Conserved strings in an Ising–XXZ model on an open chain of six sites

Each site has a spin ½ with Pauli matrices X, Y, Z, and a string is a product of these. Find the lowest eigenvalue E₀, and the next, of
  (a) H = −2Z₁Z₂ − Z₂Z₃ − 3Z₃Z₄ − Z₄Z₅ − 2Z₅Z₆ + 3X₅X₆ + 3Y₅Y₆ + 3X₁X₂ + 3Y₁Y₂
  (b) H = 2Z₁Z₂ + 2Z₂Z₃ + 4Z₃Z₄ + 2Z₄Z₅ + 2Z₅Z₆ + 2X₄X₅ + 2Y₄Y₅ + X₁X₂ + Y₁Y₂
  (c) H = −4Z₁Z₂ − Z₂Z₃ − 4Z₃Z₄ − Z₄Z₅ − 4Z₅Z₆ + 2X₅X₆ + 2Y₅Y₆ + X₂X₃ + Y₂Y₃

Lower bounds are rounded down. Percentages come from the rounded numbers as printed.

(a) A sum Σ aP of mutually anticommuting strings squares to Σ a², so it is at least −√(Σ a²). Splitting the terms into such groups,
  3Y₁Y₂ − Z₂Z₃ ≥ −√(9 + 1) = −√10
  −Z₄Z₅ + 3X₅X₆ ≥ −√(1 + 9) = −√10
  3X₁X₂ − 2Z₁Z₂ − 3Z₃Z₄ − 2Z₅Z₆ + 3Y₅Y₆ ≥ −13 (term by term)
and E₀ ≥ −13 − 2√10 ≥ −19.3246.

The independent strings q₁ = Z₁Z₂, q₂ = Z₃Z₄ and q₃ = Z₅Z₆ commute with each other and with every term, so each can be set to ±1. Since Y₅Y₆ = −q₃·X₅X₆, Y₁Y₂ = −q₁·X₁X₂, Z₁Z₂ = q₁, Z₃Z₄ = q₂, Z₅Z₆ = q₃,
  H = −2q₁ − 3q₂ − 2q₃ − Z₂Z₃ + (3 − 3q₁)X₁X₂ − Z₄Z₅ + (3 − 3q₃)X₅X₆.
Here Z₂Z₃ and X₁X₂ anticommute, and Z₄Z₅ and X₅X₆ anticommute, while the two groups commute. In a sector both groups and their product are traceless, so each gives a square root with either sign.

Each row is a sector. Its lowest level is the constant, if any, minus the length of each vector of coefficients.
q₁ q₂ q₃ | constant | coefficients of Z₂Z₃, X₁X₂ | coefficients of Z₄Z₅, X₅X₆ | lowest level
+ + + | −7 | (−1, 0) | (−1, 0) | −9
+ + − | −3 | (−1, 0) | (−1, 6) | −4 − √37 ≈ −10.083
+ − + | −1 | (−1, 0) | (−1, 0) | −3
+ − − | 3 | (−1, 0) | (−1, 6) | 2 − √37 ≈ −4.083
− + + | −3 | (−1, 6) | (−1, 0) | −4 − √37 ≈ −10.083
− + − | 1 | (−1, 6) | (−1, 6) | 1 − 2√37 ≈ −11.166
− − + | 3 | (−1, 6) | (−1, 0) | 2 − √37 ≈ −4.083
− − − | 7 | (−1, 6) | (−1, 6) | 7 − 2√37 ≈ −5.166

Each choice of the q's and of the roots' signs holds two states. So E₀ = 1 − 2√37 ≈ −11.1655, with two states. The next level is −4 − √37, and the gap is −5 + √37 ≈ 1.0828. The first bound was 73% too low.

(b) Grouping the terms,
  Y₁Y₂ + 2Z₂Z₃ ≥ −√(1 + 4) = −√5
  4Z₃Z₄ + 2X₄X₅ ≥ −√(16 + 4) = −2√5
  2Y₄Y₅ + 2Z₅Z₆ ≥ −√(4 + 4) = −2√2
  X₁X₂ + 2Z₁Z₂ + 2Z₄Z₅ ≥ −5 (term by term)
and E₀ ≥ −5 − 2√2 − 3√5 ≥ −14.5367.

The independent strings q₁ = Z₁Z₂, q₂ = Z₄Z₅ and q₃ = Z₃Z₄Z₅Z₆ commute with each other and with every term, so each can be set to ±1. Since Z₅Z₆ = q₃·Z₃Z₄, Y₄Y₅ = −q₂·X₄X₅, Y₁Y₂ = −q₁·X₁X₂, Z₁Z₂ = q₁, Z₄Z₅ = q₂,
  H = 2q₁ + 2q₂ + 2Z₂Z₃ + (1 − q₁)X₁X₂ + (4 + 2q₃)Z₃Z₄ + (2 − 2q₂)X₄X₅.
Here Z₂Z₃ and X₁X₂ anticommute, and Z₃Z₄ and X₄X₅ anticommute, while the two groups commute. In a sector both groups and their product are traceless, so each gives a square root with either sign.

q₁ q₂ q₃ | constant | coefficients of Z₂Z₃, X₁X₂ | coefficients of Z₃Z₄, X₄X₅ | lowest level
+ + + | 4 | (2, 0) | (6, 0) | −4
+ + − | 4 | (2, 0) | (2, 0) | 0
+ − + | 0 | (2, 0) | (6, 4) | −2 − 2√13 ≈ −9.211
+ − − | 0 | (2, 0) | (2, 4) | −2 − 2√5 ≈ −6.472
− + + | 0 | (2, 2) | (6, 0) | −6 − 2√2 ≈ −8.828
− + − | 0 | (2, 2) | (2, 0) | −2 − 2√2 ≈ −4.828
− − + | −4 | (2, 2) | (6, 4) | −4 − 2√2 − 2√13 ≈ −14.040
− − − | −4 | (2, 2) | (2, 4) | −4 − 2√2 − 2√5 ≈ −11.301

Each choice of the q's and of the roots' signs holds two states. So E₀ = −4 − 2√2 − 2√13 ≈ −14.0395, with two states. The next level is −4 − 2√2 − 2√5, and the gap is −2√5 + 2√13 ≈ 2.7390. The first bound was 3.5% too low.

(c) Grouping the terms,
  −4Z₁Z₂ + X₂X₃ ≥ −√(16 + 1) = −√17
  Y₂Y₃ − 4Z₃Z₄ ≥ −√(1 + 16) = −√17
  −Z₄Z₅ + 2X₅X₆ ≥ −√(1 + 4) = −√5
  −Z₂Z₃ − 4Z₅Z₆ + 2Y₅Y₆ ≥ −7 (term by term)
and E₀ ≥ −7 − √5 − 2√17 ≥ −17.4823.

The independent strings q₁ = Z₂Z₃, q₂ = Z₅Z₆ and q₃ = Z₁Z₂Z₃Z₄ commute with each other and with every term, so each can be set to ±1. Since Z₃Z₄ = q₃·Z₁Z₂, Y₅Y₆ = −q₂·X₅X₆, Y₂Y₃ = −q₁·X₂X₃, Z₂Z₃ = q₁, Z₅Z₆ = q₂,
  H = −q₁ − 4q₂ + (−4 − 4q₃)Z₁Z₂ + (1 − q₁)X₂X₃ − Z₄Z₅ + (2 − 2q₂)X₅X₆.
Here Z₁Z₂ and X₂X₃ anticommute, and Z₄Z₅ and X₅X₆ anticommute, while the two groups commute. In a sector both groups and their product are traceless, so each gives a square root with either sign.

q₁ q₂ q₃ | constant | coefficients of Z₁Z₂, X₂X₃ | coefficients of Z₄Z₅, X₅X₆ | lowest level
+ + + | −5 | (−8, 0) | (−1, 0) | −14
+ + − | −5 | (0, 0) | (−1, 0) | −6
+ − + | 3 | (−8, 0) | (−1, 4) | −5 − √17 ≈ −9.123
+ − − | 3 | (0, 0) | (−1, 4) | 3 − √17 ≈ −1.123
− + + | −3 | (−8, 2) | (−1, 0) | −4 − 2√17 ≈ −12.246
− + − | −3 | (0, 2) | (−1, 0) | −6
− − + | 5 | (−8, 2) | (−1, 4) | 5 − 3√17 ≈ −7.369
− − − | 5 | (0, 2) | (−1, 4) | 3 − √17 ≈ −1.123

Each choice of the q's and of the roots' signs holds two states. So E₀ = −14, with two states. The next level is −4 − 2√17, and the gap is 10 − 2√17 ≈ 1.7538. The first bound was 25% too low.